Contact wells on a network of wires

A network has the vertices A, B, wires of lengths AB = 2, and two infinite leads at A and one infinite lead at B. A continuous ψ on it has the energy ∫ψ′² − Σgᵢψ(i)², with g = (−3, 1) at the vertices. Enclose the lowest energy E₀.

Bounds are rounded outwards (lower ones down, upper ones up). Gaps and percentages come from the rounded numbers as printed.

At fixed values v on the wells, the least ∫(ψ′² + κ²ψ²) is κv·Mv. A stretch of length L adds coth κL to M's diagonal at both ends and −1/sinh κL between them, and a half-line adds 1. So E₀ ≥ −κ² exactly when κM − diag g ≥ 0, and as no off-diagonal entry is positive it is enough that κ(Mv)ᵢ ≥ gᵢvᵢ for one positive v. Rational e^κ makes M rational.

κ = ln 2 gives (coth, 1/sinh) = (17/15, 8/15) for L = 2. With v = (1, 1),
  (13/5) ln 2 ≥ −3, as (Mv)₁ = 47/15 − 8/15 = 13/5
  (8/5) ln 2 ≥ 1, as (Mv)₂ = −8/15 + 32/15 = 8/5
so E₀ ≥ −ln²2 > −0.481.

κ = ln(8/5) gives (coth, 1/sinh) = (4721/3471, 3200/3471) for L = 2. With v = (1, 4),
  −(379/1157) ln(8/5) ≥ −3, as (Mv)₁ = 11663/3471 − 12800/3471 = −379/1157
  (9856/1157) ln(8/5) ≥ 4, as (Mv)₂ = −3200/3471 + 32768/3471 = 9856/1157
so E₀ ≥ −ln²(8/5) > −0.221.

κ = ln(3/2) gives (coth, 1/sinh) = (97/65, 72/65) for L = 2. Then v = (1, 6) has Mv = (−41/13, 180/13), and κv·Mv = (−41/13 + 1080/13) ln(3/2) < −3 + 36 = Σgv². So E₀ ≤ −ln²(3/2) < −0.164.

So −0.221 ≤ E₀ ≤ −0.164, a gap of 31% of |E₀|. Numerically (uncertified) E₀ ≈ −0.1829. On the same scale the lower bounds −0.481 and −0.221 miss it by 163% and 21%, and the upper by 10%.